Weighted clusters for the spin-1/2 Heisenberg model on the pendant-spin pyrochlore lattice, J = (1, 1)

Spins 1/2 sit on the infinite pyrochlore lattice with one extra site hanging from every site. Its 3D cell has eight sites (A1 to A4, B1 to B4), and A2(0,−1,0) is A2 shifted by (0,−1,0) cells. Each cell's 16 bonds form two symmetry classes:
class 1, J₁ = 1: A1–A2, A1–A2(0,−1,0), A1–A3, A1–A3(−1,0,0), A1–A4, A1–A4(0,0,1), A2–A3, A2–A3(−1,1,0), A2–A4, A2–A4(0,1,1), A3–A4, A3–A4(1,0,1) (making a connected net)
class 2, J₂ = 1: A1–B3, A2–B2, A3–B4, A4–B1 (to the pendant sites, making dimers)
H = Σ J Sᵢ·Sⱼ counts each bond once, with ħ = 1. Bound the ground-state energy per site, e.

Bounds are rounded outwards (lower ones down, upper ones up). Unless stated otherwise, gaps and percentages come from the printed numbers.

Let c₁, c₂ be the means of ⟨S·S⟩ over each class. Then e = 1.5 c₁ + 0.5 c₂. Adding angular momenta shows 3c₁ + c₂ ≥ −3/2 on a four-arm star (A1, A2, A3, A4, B3). Multiplying by 0.5 gives e ≥ −0.7500.

Any state bounds e from above. These repeat a unit along the given cell vectors, perhaps with commuting or disjoint gates on top, so that interval arithmetic can evaluate them on the infinite lattice.
optimized unit | repeated by | e ≤
eight unentangled spins | (1,0,0) (0,1,0) (0,0,1) | −0.25 + 10⁻⁶
eight spins with 16 commuting gates exp(−iθSᶻSᶻ), one a bond, in local axes | (1,0,0) (0,1,0) (0,0,1) | −0.4050
one 16-site cluster | (1,0,0) (1,−1,1) (0,1,1) | −0.4326
one 16-site cluster joined by two 4-site gates | (1,0,0) (0,1,2) (0,1,0) | −0.4419

For Anderson's cluster bound, spread one cell's total couplings, 12 for c₁ and 4 for c₂, over the matching terms in a cluster, to make an operator W. Averaged over its symmetry copies, ⟨W⟩ = 8e in the ground state, so e ≥ λ/8 for its lowest eigenvalue λ. The weights can be tuned, and other terms added with weights that cancel over equivalent places, since neither changes that average. These are six of 42 clusters tried with tuned weights, each the best trade-off of bound and simplicity in its size range, except III, picked as a weaker contrast:
I, a class-1 tetrahedron with one of its 16 neighbours: A1, A2, A3, A4, B2
II, A1 with its seven neighbours: A1, B3, A2, A3, A4, A2(0,−1,0), A3(−1,0,0), A4(0,0,1)
III, a class-1 tetrahedron with four of its 16 neighbours: A1, A2, A3, A4, B1, B2, B3, B4
IV, a class-1 tetrahedron with seven of its 16 neighbours: A1, A2, A3, A4, B2, A1(0,1,0), A3(−1,1,0), A4(0,1,1), B1, B3, B4
V, a class-1 bond with its ten neighbours and one further site: A1, A2, A3, A4, A3(−1,0,0), A4(0,0,1), A2(0,−1,0), A3(−1,1,0), A4(0,1,1), A1(0,1,0), B2, B3, B2(0,−1,0)
VI, a class-1 bond with its ten neighbours and four further sites: A1, A2, A3, A4, B2, B3, A1(0,1,0), A2(0,−1,0), B1, B4, A3(−1,0,0), A4(0,0,1), A3(−1,1,0), A4(0,1,1), B2(0,−1,0), B3(0,1,0)

The table has certified lower bounds on e, with the number of free weights in brackets. The gap is from a row's best bound to the best trial state's energy, relative to that energy's magnitude, 0.4419.
cluster | sites | bonds by class | equal weights | tuned weights | added pair terms | added four-site terms | gap | seconds
I | 5 | 6+1 | −0.5916 | −0.5350 (1) | none free | none free | 21% | <0.1
II | 8 | 12+1 | −0.5797 | −0.4963 (1) | none free | none free | 12% | 0.2
III | 8 | 6+4 | −0.5350 | none free | none free | none free | 21% | 0.1
IV | 11 | 12+4 | −0.5498 | −0.4917 (4) | −0.4881 (8) | −0.4814 (54) | 8.9% | 9
V | 13 | 18+3 | −0.5809 | −0.4893 (13) | −0.4871 (36) | not run | 10% | 6
VI | 16 | 18+6 | −0.5522 | −0.4855 (8) | −0.4828 (26) | not run | 9.3% | 38
On IV, tuned weights close 54% of the gap from −0.5498, added pair terms 3.3% and added four-site terms 6.2%.

Number the sites of V from 1 to 13. Each row's terms share its weight evenly.
for | terms | equal weight | mean in a ground state of that W | tuned weight
c₁ | 1–2 | 2/3 | −0.109 | 1.791
c₁ | 1–3, 1–4 | 4/3 | 0.000 | 2.122
c₁ | 1–5, 1–6 | 4/3 | 0.000 | 1.875
c₁ | 1–7 | 2/3 | −0.110 | 1.026
c₁ | 2–3, 2–4 | 4/3 | 0.000 | 1.668
c₁ | 2–8, 2–9 | 4/3 | −0.083 | 1.287
c₁ | 2–10 | 2/3 | −0.083 | 0.643
c₁ | 3–4 | 2/3 | −0.750 | 0.346
c₁ | 5–6 | 2/3 | −0.750 | 0.243
c₁ | 5–7, 6–7 | 4/3 | 0.000 | 0.54
c₁ | 8–9 | 2/3 | −0.250 | 0.153
c₁ | 8–10, 9–10 | 4/3 | −0.250 | 0.306
c₂ | 1–12 | 4/3 | −0.721 | 2.302
c₂ | 2–11 | 4/3 | −0.670 | 1.593
c₂ | 7–13 | 4/3 | −0.736 | 0.105
Equal weights let c₁ be −0.750 on 5–6 but 0.000 on the equivalent 5–7. Tuning gives these two terms the weights 0.24 and 0.27, and both means become −0.123 in a mixture of the tuned W's lowest states. For total Sᶻ = 1/2, 3/2, 5/2, 7/2, 9/2, W's lowest levels are −3.9142, −3.9142, −3.9142, −3.9058, −3.7844, and no other sector goes below the least of them. With these rounded weights, interval Cholesky factorization proves W ≥ −3.9143, so e ≥ −0.4893.

That optimum still tells apart operators that the lattice makes equivalent. Added terms equalize the sets (a), (b) and (c) in turn, each the best of up to four tried, using 17 of the 23 further free weights.
set | added terms | mean just before its turn | weight
(a) | S·S on 1–10 | 0.005 | −0.194
(a) | S·S on 2–7 | 0.009 | 0.061
(a) | S·S on 3–5, 4–6 | 0.076 | 0.228
(a) | S·S on 3–8, 4–9 | 0.087 | −0.095
(b) | S·S on 1–11 | 0.090 | −0.386
(b) | S·S on 1–13 | 0.087 | −0.793
(b) | S·S on 2–12 | 0.091 | 0.052
(b) | S·S on 3–11, 4–11 | 0.103 | −0.219
(b) | S·S on 3–12, 4–12 | 0.103 | 0.308
(b) | S·S on 5–12, 6–12 | 0.101 | 0.788
(b) | S·S on 5–13, 6–13 | 0.091 | −0.767
(b) | S·S on 7–12 | 0.101 | 0.373
(b) | S·S on 8–11, 9–11 | 0.101 | 0.427
(b) | S·S on 10–11 | 0.101 | 0.217
(c) | S·S on 1–8, 1–9 | 0.039 | −0.454
(c) | S·S on 2–5, 2–6 | 0.041 | 0.184
(c) | S·S on 3–6, 4–5 | 0.094 | 0.203
(c) | S·S on 3–7, 4–7 | 0.067 | 0.242
(c) | S·S on 3–9, 4–8 | 0.073 | −0.106
(c) | S·S on 3–10, 4–10 | 0.086 | −0.069
The 15 earlier weights are now 1.488, 2.918, 2.835, 1.085, 1.224, 0.908, 0.482, 0.321, 0.232, 0.21, 0.099, 0.198, 2.94, 0.958, 0.102. With this rounding, W ≥ −3.8979, so e ≥ −0.4873, a gain of 0.002. With unrounded weights, the three steps bring 20%, 49% and 31% of the gain. The table's −0.4871 comes from a separate certificate, with all 36 free weights tuned to seven decimals.

The best lower bound is the table's entry for IV with added four-site terms, whose certificate isn't printed. So −0.4814 ≤ e ≤ −0.4419, which is 0.1919 to 0.2314 below the unentangled state's −0.25.
uncertified mean | optimum of cluster IV | best trial state | difference × coefficient in e
c₁ | −0.1170 | −0.0816 | 0.0531
c₂ | −0.6117 | −0.6390 | −0.0137
The last column adds up to 0.0394, which differs from cluster IV's gap of 0.0395 owing to rounding.

Retuning cluster V, without added terms, at other values of J₂ gives these bounds, beside its uncertified means:
J₂ | e ≥ | c₁ | c₂
0.25 | −0.3051 | −0.18 | −0.30
0.5 | −0.3531 | −0.16 | −0.46
0.75 | −0.4165 | −0.14 | −0.55
1.25 | −0.5678 | −0.11 | −0.64
1.5 | −0.6500 | −0.10 | −0.67
2 | −0.8211 | −0.08 | −0.70
Used as a trial state at another J₂, the original ground state has energy e + (0.5 c₂)(J₂ − 1), which can't be below that row's bound. Since e ≤ −0.4419, J₂ = 0.25 gives c₂ ≤ (−0.3051 + 0.4419)/(−0.375) ≤ −0.364.